Stark shift of tetrazole at 2 kV/cm

Treat tetrazole (SMILES c1nnn[nH]1) as a rigid rotor with principal axes a, b and c, ignoring nuclear spin. Its calculated dipole (B3LYP/def2-SVPD) is 0.18 D along the a axis and 5.4 D along the b axis. With no angular momentum about the field, a state is a function of the field's direction n = (x, y, z) in the frame (a, b, c). In GHz, with its rounded rotational constants, a coupling of 0.5034 per D·kV/cm and L = −i n×∇ on the unit sphere,

H = 10.55 L_x² + 10.39 L_y² + 5.234 L_z² − 0.18x − 5.44y.

Bound its lowest eigenvalue E, and how well 2 kV/cm orients the dipole. All claims are about this model, not about experiment.

Bounds, including derived ones and any figure marked "at least", are rounded outwards (lower ones down, upper ones up), and the field term's minimum is rounded down. Gaps and percentages come from the printed bounds.

The field term alone gives E ≥ −5.44298. To use the kinetic energy, take Barta's bound E ≥ min Hψ/ψ with ψ = exp(k·n). The linear part of this local energy is (15.624k_x − 0.18)x + (15.784k_y − 5.44)y, when k_z = 0, and the rest is −10.55(n×k)_x² − 10.39(n×k)_y² − 5.234(n×k)_z². Cancelling the linear part, with k ≈ (0.0115, 0.345, 0), proves E ≥ −1.255. The better choice k = (0.01, 0.3, 0) has

Hψ/ψ ≈ −0.0238x − 0.7048y − 0.4711x² + 0.0314xy − 0.0005y² − 0.9505z².

Add 0.951(x² + y² + z² − 1), which is zero, and complete the squares:

0.4799(x + 0.03272y − 0.02475)² + 0.95(y − 0.3706)² + 0.000461z² − 1.0817.

Done in exact fractions, this gives E ≥ −1.082.

From above, k = (0.01, 0.335, 0) has |⟨n⟩| = coth 2|k| − 1/(2|k|) = 0.217014, with |k| = 0.335149, and energy (0.217014/0.335149)(7.812·0.01² + 7.892·0.335² − 0.18·0.01 − 5.44·0.335). Hence E ≤ −0.6072.

For a convergent ladder, keep the spherical harmonics up to J, and within the rest replace the field term by its minimum, about −5.44298. That lowers H and leaves only shell J + 1 coupled; higher shells lie above 5.234(J + 2)(J + 3) − 5.44298. At J = 0 the coupled levels solve E = −0.18²/[3(10.181 − E)] − 5.44²/[3(10.341 − E)], the rest of shell 1 lies at 15.497, and the bound is the least of all these.

J | lower | Ritz (upper) | gap/|E| | time
0 | −0.89 | 0 | 146% | 3 ms
1 | −0.6096 | −0.6026 | 1.1% | 4 ms
2 | −0.608750 | −0.608737 | 0.0021% | 6 ms
3 | −0.60874898 | −0.60874896 | 3.3×10⁻⁶% | 6 ms

So the exponentials miss E by 78% from below and 0.25% from above, and the ladder passes them at J = 0 and J = 2. Second-order perturbation theory, −(0.18²/15.624 + 5.44²/15.784)/3 = −0.6257, is too low by at least 0.016. Harmonic libration about the field, with quanta 7.548 and 10.72, gives half their sum less 5.44298, or 3.691, too high by at least 4.2. Taken alone, the dipole along a gives [−0.00069123, −0.00069122] and the dipole along b gives [−0.60810, −0.60809]; their sum is too low by at least 3.2×10⁻⁵.

E is concave in the field, and its slope against the relative field is −√(0.18² + 5.44²)⟨cos⟩, for the angle between dipole and field. At 1.98 and 2.02 kV/cm it is at least −0.59695 and −0.62066, against at most −0.60874 midway. So (−0.59695 + 0.60874)/0.01 ≤ √(0.18² + 5.44²)⟨cos⟩ ≤ (−0.60874 + 0.62066)/0.01, and for tetrazole ⟨cos⟩ lies in [0.2166, 0.2190]. The last Ritz state has ⟨n⟩ = (0.007, 0.218, 0), uncertified, for a dipole along (0.033, 0.999, 0). The next eigenvalue of this H, 15.624 above E without a field, lies in [15.39945, 15.39947] by the last row's matrices, which is 16.0081 to 16.0083 above it.

Gaps and ratios use the printed bounds unless stated. Intermediate decimals and uncertified values are each rounded from full precision, but the libration estimate uses the printed ones. The comparisons with E use the table's best bounds, which are tighter than the worked exponentials'.